Lowest level of a polyomino of 19 squares with free, attractive and hard walls

· A B C · · ·
· D E F G H I
J K L M N O ·
· P Q R S · ·

In the union of these 19 unit squares, a particle has the energy ∫|∇ψ|² + ∮αψ², so that ∂ψ/∂n + αψ = 0 on the boundary. Here α = ∞ (hard, ψ = 0) along the top of ABC; α = −1.5 along the top of J, the left of AD and the right of O; and α = 0 (free, or Neumann) on every other wall. Bound the lowest eigenvalue λ, in the continuum, and decide its sign. Then bound the probabilities of some well-occupied squares.

Bounds, including those on probabilities, are rounded outwards (lower ones down, upper ones up). Gaps and the probabilities' ranges come from the printed numbers.

Along a straight run of squares, the energy per unit probability is at least the lowest level of an interval with the same length and end coefficients.

direction | runs | length | α at the ends | level ≥
along x | ABC | 3 | −1.5, 0 | −2.252
along x | DEFGHI, JKLMNO | 6 | −1.5, 0 | −2.251
along x | PQRS | 4 | 0, 0 | 0
along y | ADKP, BELQ, CFMR | 4 | 0, ∞ | 0.154
along y | GNS | 3 | 0, 0 | 0
along y | HO | 2 | 0, 0 | 0
along y | I | 1 | 0, 0 | 0
along y | J | 1 | −1.5, 0 | −2.631

No square's two runs are cheaper than J's, so slicing gives λ ≥ −4.882.

From above, try a piecewise bilinear ψ with these corner values:

 ·  0  0  0  0  ·  ·  ·
 ·  8  2  0  0  0  0  0
19 10  2  1  0  0  0  0
 7  4  2  1  0  0  0  ·
 ·  1  1  1  0  0  ·  ·

Summed over A to S, ∫|∇ψ|² = (240 + 16 + 0 + 304 + 16 + 4 + 0 + 0 + 0 + 738 + 240 + 6 + 6 + 0 + 0 + 34 + 4 + 6 + 0)/6 = 269 and ∫ψ² = (336 + 16 + 0 + 1240 + 64 + 4 + 0 + 0 + 0 + 3960 + 840 + 84 + 12 + 0 + 0 + 160 + 58 + 12 + 0)/36 = 377/2. The integral of ψ² is 959/3 where α = −1.5. So λ ≤ −421/377 ≤ −1.116.

Hersch's method gives each shared edge its own number p, and adds p∫ψ² over that edge to the energy on one side and −p∫ψ² on the other, which changes nothing in total. Each square then separates into intervals with these Robin coefficients at their ends (α at walls), and λ is at least the lowest square's level. The table gives each interval's two coefficients and its ground state, with rounded constants and coordinates measured within the square, and adds up the exact levels, each rounded down.

square | x ends: ground state | y ends: ground state | level ≥
A | (−1.5, 1.49): cosh(1.50(1−x) + 2.8) | (−0.78, ∞): sin(0.795(1−y)) | −2.252 + 0.631 = −1.621
B | (−1.49, 1.47): cosh(1.49(1−x) + 2.5) | (−0.78, ∞): sin(0.795(1−y)) | −2.224 + 0.631 = −1.593
C | (−1.47, 0): cosh(1.60(1−x)) | (−0.67, ∞): sin(0.963(1−y)) | −2.548 + 0.927 = −1.621
D | (−1.5, 1.52): sinh(1.50(1−x) + 2.5) | (0.01, 0.78): cos(0.791y − 0.013) | −2.247 + 0.625 = −1.622
E | (−1.52, 1.41): cosh(1.53(1−x) + 1.6) | (0.09, 0.78): cos(0.849y − 0.11) | −2.328 + 0.720 = −1.608
F | (−1.41, 1.01): cosh(1.44(1−x) + 0.87) | (−0.07, 0.67): cos(0.677y + 0.10) | −2.069 + 0.458 = −1.611
G | (−1.01, 0.08): cosh(1.19(1−x) + 0.067) | (−0.18, 0): cosh(0.437(1−y)) | −1.413 − 0.192 = −1.605
H | (−0.08, 1.08): cos(0.823x + 0.097) | (−1.37, 0): cosh(1.51(1−y)) | 0.677 − 2.282 = −1.605
I | (−1.08, 0): cosh(1.27(1−x)) | (0, 0): 1 | −1.604
J | (0, 1.58): cos(1.00x) | (0, −1.5): cosh(1.62y) | 1.009 − 2.631 = −1.622
K | (−1.58, 1.35): cosh(1.59(1−x) + 1.3) | (1.42, −0.01): cos(0.964y − 0.97) | −2.531 + 0.929 = −1.602
L | (−1.35, 1.33): cosh(1.35(1−x) + 2.4) | (0.36, −0.09): cos(0.467y − 0.66) | −1.827 + 0.217 = −1.610
M | (−1.33, 1.12): cosh(1.35(1−x) + 1.2) | (0.13, 0.07): cos(0.443y − 0.29) | −1.814 + 0.195 = −1.619
N | (−1.12, −0.24): cosh(1.36(1−x) − 0.18) | (0.05, 0.18): cos(0.471y − 0.11) | −1.838 + 0.221 = −1.617
O | (0.24, −1.5): cosh(1.59x + 0.15) | (0, 1.37): cos(0.960y) | −2.542 + 0.921 = −1.621
P | (0, 1.11): cos(0.893x) | (0, −1.42): cosh(1.55y) | 0.797 − 2.413 = −1.616
Q | (−1.11, 1.2): sinh(1.10(1−x) + 1.6) | (0, −0.36): cosh(0.638y) | −1.209 − 0.408 = −1.617
R | (−1.2, 1.06): cosh(1.21(1−x) + 1.3) | (0, −0.13): cosh(0.369y) | −1.475 − 0.136 = −1.611
S | (−1.06, 0): cosh(1.25(1−x)) | (0, −0.05): cosh(0.225y) | −1.562 − 0.051 = −1.613

Hence λ ≥ −1.622, set by D and J. Subdividing tightens this. Each row below uses the optimal p on its grid for the lower bound, and Rayleigh–Ritz with piecewise biquadratic functions for the upper one. The best trial state's kinetic energy is 2.15. Graded parts grow as 1:3:5:… from both ends.

parts per side | numbers p | functions | lower | upper | gap/kinetic energy | time
1 | 27 | 92 | −1.620 | −1.566 | 2.5% | 10 ms
2 equal | 130 | 336 | −1.609 | −1.582 | 1.3% | 30 ms
4 graded | 564 | 1280 | −1.5940 | −1.5874 | 0.31% | 80 ms
8 graded | 2344 | 4992 | −1.5901 | −1.5883 | 0.084% | 0.3 s
16 graded | 9552 | 19712 | −1.58888 | −1.58843 | 0.021% | 1.1 s

The attraction pulls λ below zero, which the bilinear trial state is the first to prove.

Add a potential ±v where the ground state has probability P. As a trial state it gives λ(±v) ≤ λ ± vP, so with λ ≤ −1.58843, Hersch's lower bounds on λ(+v) and λ(−v) confine P.

place | v | λ(+v) ≥ | λ(−v) ≥ | proved range of P | best trial state
J | 0.1 | −1.51791 | −1.66283 | 70.5% to 74.4% | 72.4%
D | 0.1 | −1.57681 | −1.60248 | 11.6% to 14.1% | 12.9%
K | 0.2 | −1.57170 | −1.60729 | 8.3% to 9.5% | 8.9%